Delsarte–Yudin bounds for 124 particles on the sphere S⁴ with the long-range repulsion −√r

N = 124 classical particles lie on the unit sphere in ℝ⁵, and r is the chord between two. The energy E sums −√r over all 7626 pairs, and E₀ is its minimum.

Bounds are rounded outwards (lower ones down, upper ones up). Gaps come from the printed bounds, and shares of the gap are rounded so that they add up.

With t = x·y = 1 − r²/2, a pair has f(t) = −(2 − 2t)^(1/4). The zonal polynomials of S⁴ are P₁ = t, P₂ = (5t² − 1)/4, P₃ = (7t³ − 3t)/4, P₄ = (21t⁴ − 14t² + 1)/8, P₅ = (33t⁵ − 30t³ + 5t)/8, P₆ = (429t⁶ − 495t⁴ + 135t² − 5)/64, P₇ = (715t⁷ − 1001t⁵ + 385t³ − 35t)/64, … By the addition theorem, each structure factor S_k = 1 + (1/62) Σ_pairs P_k(t) is a sum of squares. For h = Σ c_k P_k,
E = 7688 c₀ − 62 h(1) + Σ_pairs (f − h) + 62 Σ_(k≥1) c_k S_k,
so E₀ ≥ 7688 c₀ − 62 h(1) if h ≤ f and c₁, c₂, … ≥ 0.

Where should h touch f? The uniform moments are ⟨t^j⟩ = 0, 1/5, 0, 3/35, 0, 1/21, 0, 1/33, 0, … If S₁ to S_m vanished, a particle's 123 partners would have Σ t^j = 124⟨t^j⟩ − 1 = −1, 119/5, −1, 337/35, −1, 103/21, −1, 91/33, −1, … up to j = m. Rule m, the Gauss or Radau quadrature for these sums, puts w partners at each root t of a polynomial. As f's derivatives are nonnegative, its Hermite interpolant there is an h ≤ f. Each has c_k ≥ 0, and proves E₀ ≥ 62 Σ w f. The last column is the rule's own 1 + Σ w P_(m+1)(t), which no real configuration can make negative. All entries are calculated from the unrounded t and w.
m | polynomial | t (w) | f(t) | lower bound | S_(m+1)
1 | 123t + 1 | −0.008 (123) | −1.192 | −9088 | −30
2 | (t + 1)(305t − 57) | −1 (20.21), 0.187 (102.79) | −1.414, −1.129 | −8968.9 | −32
3 | 295t² + 10t − 57 | −0.457 (60.27), 0.423 (62.73) | −1.307, −1.036 | −8913.2 | −13
4 | (t + 1)(399t² − 94t − 57) | −1 (5.92), −0.278 (69.75), 0.514 (47.33) | −1.414, −1.264, −0.9931 | −8901.25 | −14
5 | 364t³ + 35t² − 146t − 5 | −0.667 (27.14), −0.034 (63.98), 0.605 (31.88) | −1.351, −1.199, −0.9429 | −8894.47 | −6.4
6 | (t + 1)(987t³ − 189t² − 329t + 27) | −1 (2.24), −0.532 (37.38), 0.080 (57.74), 0.643 (25.65) | −1.414, −1.323, −1.165, −0.9189 | −8892.68 | −5.8
7 | 777t⁴ + 210t³ − 448t² − 70t + 27 | −0.786 (12.25), −0.346 (42), 0.190 (47.8), 0.672 (20.96) | −1.375, −1.281, −1.128, −0.8998 | −8891.851 | −1.6
8 | (t + 1)(891t⁴ + 96t³ − 486t² − 32t + 27) | −1 (0.73), −0.717 (16.27), −0.287 (41.43), 0.218 (44.54), 0.678 (20.02) | −1.414, −1.361, −1.267, −1.118, −0.8959 | −8891.748 | 2.0
At m = 9, 627t⁵ + 1155t⁴ − 150t³ − 630t² − 45t + 35 has a root outside (−1, 1). Rule 8 has S₁₀ = 7.0, S₁₁ = −1.8, S₁₂ = −1.8, S₁₃ = 1.1, S₁₄ = 2.0.

For an explicit h of degree 6, round the nodes to −1, −0.5, −0.5, 0.1, 0.1, 0.6, 0.6 (doubled where h is tangent). Calculated unrounded and shown to 6 decimals, f's divided differences are
order 0: −1.414214, −1.316074, −1.316074, −1.158292, −1.158292, −0.945742, −0.945742
order 1: 0.196279, 0.219346, 0.26297, 0.321748, 0.425101, 0.591089
order 2: 0.046133, 0.072707, 0.097964, 0.206707, 0.331975
order 3: 0.024158, 0.042095, 0.098857, 0.250536
order 4: 0.016306, 0.051602, 0.13789
order 5: 0.02206, 0.078443
order 6: 0.035239
h = −1.414214 + 0.196279(t + 1) + 0.046133(t + 1)(t + 0.5) + 0.024158(t + 1)(t + 0.5)² + 0.016306(t + 1)(t + 0.5)²(t − 0.1) + 0.02206(t + 1)(t + 0.5)²(t − 0.1)² + 0.035239(t + 1)(t + 0.5)²(t − 0.1)²(t − 0.6)
= −1.189234 + 0.297768t + 0.110267t² + 0.056633t³ + 0.048262t⁴ + 0.064347t⁵ + 0.035239t⁶
= −1.161366 + 0.33736 P₁ + 0.126768 P₂ + 0.065789 P₃ + 0.033875 P₄ + 0.015599 P₅ + 0.005257 P₆.
Here f − h = (t + 1)(t + 0.5)²(t − 0.1)²(t − 0.6)² f⁽⁷⁾(ξ)/5040 ≥ 0, h(1) = −0.57672 and E₀ ≥ −8892.9.

Rule 8 violates S₁₁ ≥ 0. Linear programs go further, with h ≤ f proved in interval arithmetic.
degree | k > 8 held at S_k ≈ 0 | nearest shells t (w) with w ≥ 0.01, uncertified | lower bound | next S_k ≤ −0.002 (k ≤ 26) | seconds
11 | 11 | −0.274 (40.61), 0.221 (43.99), 0.678 (19.93) | −8891.741 | S₁₂ = −3.3 | 0.06
12 | 11, 12 | −0.173 (28.94), 0.238 (40.72), 0.68 (19.59) | −8891.720 | S₁₃ = −1.8 | 0.07
13 | 11, 12, 13 | −0.07 (22.63), 0.255 (36.85), 0.681 (19.34) | −8891.708 | S₁₄ = −0.63 | 0.07
14 | 11, 12, 13, 14 | −0.036 (21.59), 0.261 (35.3), 0.682 (19.27) | −8891.705 | S₁₇ = −0.26 | 0.09
26 | 11, 12, 13, 14, 17, 21 | −0.034 (21.43), 0.261 (35.2), 0.682 (19.27) | −8891.705 | – | 0.1

The best of 243 numerical descents has, numerically, 124 inequivalent sites, with t from −0.953 to 0.760. Its verified energy gives −8891.705 ≤ E₀ ≤ −8891.539. Random positions average −8849.06, so the correlation energy (the amount that the upper bound saves) is 42.48. Relative to the correlation energy, the gap is 462% at degree 1, 182% at 2, 51% at 3, 23% at 4, 6.9% at 5, 2.7% at 6, 0.73% at 7, 0.49% at 8, 0.48% at 11, 0.43% at 12, 0.40% at 13, 0.39% at 14 and 0.39% at 26.

Of the remaining gap of 0.166, Σ (f − h) supplies 43.2% (all shares are uncertified, and from unrounded values). Here the trial's pairs are assigned to the relaxed optimum's nearest shell in t:
r | partners, relaxed | partners, trial | share of gap
0.798 | 19.3 | 20.03 | 36.7%
1.215 | 35.2 | 34.84 | 6.0%
1.438 | 21.4 | 21.58 | 0.3%
1.641 | 18.1 | 14.89 | under 0.1%
1.659 | 13.9 | 16.69 | under 0.1%
1.835 | 10.2 | 8.68 | 0.1%
1.918 | 4.62 | 6.16 | 0.1%
1.994 | 0.25 | 0.13 | under 0.1%
The S_k supply 56.8%, with 10.4% from those that the next table leaves out. Forbidding P_k at degree 26 adds the last column to the relative gap. A 0 means zero within the solvers' tolerance.
k | c_k | relaxed S_k | trial S_k | share of gap | loss
1 | 0.339 | 0 | 2.7×10⁻¹⁰ | under 0.1% | 2800%
2 | 0.131 | 0 | 4.5×10⁻⁶ | under 0.1% | 379%
6 | 0.0119 | 0 | 0.0075 | 3.4% | 5.8%
7 | 0.00479 | 0 | 0.053 | 9.4% | 1.8%
8 | 0.00120 | 0 | 0.51 | 22.8% | 0.056%
9 | 0 | 3.3 | 3.4 | 0% | 0
10 | 0 | 3.7 | 2.1 | 0% | 0
11 | 0.000272 | 0 | 0.44 | 4.4% | 0.043%
12 | 0.000364 | 0 | 0.47 | 6.4% | 0.084%

No slack term can exceed the gap, so a ground state has every r ≥ 0.14 (by interval bounds on the last f − h; the trial's least is 0.693) and S₁ ≤ 0.166/(62c₁) ≤ 0.0079, or |Σx| ≤ 0.99.